Glauber dynamics of the Ising antiferromagnet in a field on the Shastry–Sutherland lattice

Every site of the Shastry–Sutherland lattice (each site has 4 axial bonds and 1 diagonal bond) has a spin + or −. A configuration's weight has a factor 2/3 per axial bond with equal spins, 4/5 per diagonal bond with equal spins and 2 per +. At rate 1 each site is redrawn given the rest. Bound the generator's least nonzero decay rate Δ, for all large periodic systems whose sides are multiples of 6 cells.

All bounds and ranges are rounded outwards (lower limits down, upper ones up). The percentage width comes from the printed bounds.

Dobrushin's bound. A one-site difference between two coupled copies heals at rate 1. It spreads to a neighbour no faster than its influence, the total variation by which it changes that neighbour's law. So Δ ≥ 1 − Σ influence. Throughout, outside neighbours are treated as independent, even if shared or adjacent, which only adds cases. A site's law, as one neighbour (the partner) changes, with one row for each value of its odds:
other neighbours | odds +:− without the partner | P(+) if the partner is +, − | influence (decimals rounded up)
axial bond:
axial +++, diagonal + | 64:135 | 128/533, 32/77 | 0.1755
axial +++, diagonal − | 20:27 | 40/121, 10/19 | 450/2299
axial ++−, diagonal + | 16:15 | 32/77, 8/13 | 200/1001
axial ++−, diagonal − | 5:3 | 10/19, 5/7 | 25/133
axial +−−, diagonal + | 12:5 | 8/13, 18/23 | 50/299
axial +−−, diagonal − | 15:4 | 5/7, 45/53 | 50/371
axial −−−, diagonal + | 27:5 | 18/23, 81/91 | 225/2093
axial −−−, diagonal − | 135:16 | 45/53, 405/437 | 0.0778
diagonal bond:
axial ++++ | 32:81 | 128/533, 40/121 | 0.0905
axial +++− | 8:9 | 32/77, 10/19 | 162/1463
axial ++−− | 2:1 | 8/13, 5/7 | 9/91
axial +−−− | 9:2 | 18/23, 45/53 | 81/1219
axial −−−− | 81:8 | 81/91, 405/437 | 0.0367
With the largest influences rounded up, 1 − (4·0.1999 + 1·0.1108) gives Δ ≥ 0.0896.

Pairs. Minus the generator is a sum H of projectors hₓ = 1 − (conditional average over site x), which commute unless adjacent, so H² ≥ H + Σ{h,h′} over bonds. Also {h,h′} ≥ −c(h + h′), with c the two sites' maximal correlation given the rest. The largest distinct values:
bond | their odds without each other | joint weights | c²
axial | 16:15, 16:15 | [[256,360], [360,225]] | 72000²/(616·585·616·585) = 40000/1002001
diagonal | 8:9, 8:9 | [[64,90], [90,81]] | 2916²/(154·171·154·171) = 0.01226
So the largest c on each bond equals the largest influence, and this gains nothing on Dobrushin.

The coefficient of h may depend on the other sites, which h leaves alone. An exact check shows {h,h′} + ah + a′h′ ≥ 0 with these a, listed by the site's odds without its partner, for partner +, −:
axial bond: 64:135 → 0.187, 0.171; 135:16 → 0.068, 0.193; 20:27 → 0.181, 0.207; 27:5 → 0.096, 0.196; 16:15 → 0.185, 0.217; 5:3 → 0.163, 0.235; 12:5 → 0.149, 0.221; 15:4 → 0.117, 0.223
diagonal bond: 32:81 → 0.074, 0.097; 81:8 → 0.036, 0.048; 8:9 → 0.095, 0.125; 9:2 → 0.064, 0.084; 2:1 → 0.09, 0.119
Over its bonds, a site's a add up, for example, to 0.171 + 3·0.185 + 0.095 = 0.821 amid axial +++−, diagonal +; 2·0.217 + 2·0.149 + 0.09 = 0.822 amid axial ++−−, diagonal +; 4·0.181 + 0.097 = 0.821 amid axial ++++, diagonal −; 0.207 + 3·0.163 + 0.125 = 0.821 amid axial +++−, diagonal −; 2·0.235 + 2·0.117 + 0.119 = 0.823 amid axial ++−−, diagonal −; 0.096 + 3·0.221 + 0.064 = 0.823 amid axial +−−−, diagonal +; 0.068 + 3·0.223 + 0.084 = 0.821 amid axial +−−−, diagonal −. The largest possible sum is 0.823, so Δ ≥ 0.177.

Clusters. A semidefinite program shares the products in H² among the bonds and the connected sets of k sites, so that each set's Σb{h,h′} + Σah is ≥ 0 for every boundary. Then Δ ≥ 1 − Σa, summed over the sets that contain a site.
k | shapes | boundary cases | Δ ≥ (each a constant) | Δ ≥ (each a depends on the neighbours) | unknowns in the latter | seconds
2 | 2 | 51 | 0.0900 | 0.180 | 26 | 0.05
3 | 3 | 487 | 0.330 | 0.386 | 143 | 0.8
Without the positive products of non-neighbours, k = 3 gives 0.384.

Upper bound. Δ ≤ ⟨H²⟩/⟨H⟩ for any test function. Take Σεₓuₓ, with u = 1, −1 on +, − and ε changing sign across axial bonds only. With dₓ = hₓuₓ, the ratio is 1 + 2Σ_bonds Re(ε*ε′)⟨dd′⟩/Σ_sites |ε|²⟨d²⟩. Each average lies between its extremes over all boundary conditions of a surrounding patch:
patch | ⟨d²⟩ | ⟨dd′⟩ axial | ⟨dd′⟩ diagonal | Δ ≤
9 sites (0.02 s) | 0.73 to 0.893 | 0.121 to 0.166 | 0.0571 to 0.0917 | 0.561
14 sites (0.03 s) | 0.776 to 0.883 | 0.128 to 0.161 | 0.0629 to 0.0876 | 0.520
20 sites (0.6 s) | 0.812 to 0.867 | 0.136 to 0.152 | 0.0726 to 0.0839 | 0.470
Per cell, the last is 1 + (−16·0.136 + 4·0.0839)/(4·0.867). So 0.386 ≤ Δ ≤ 0.470, a width of 18% of the upper bound.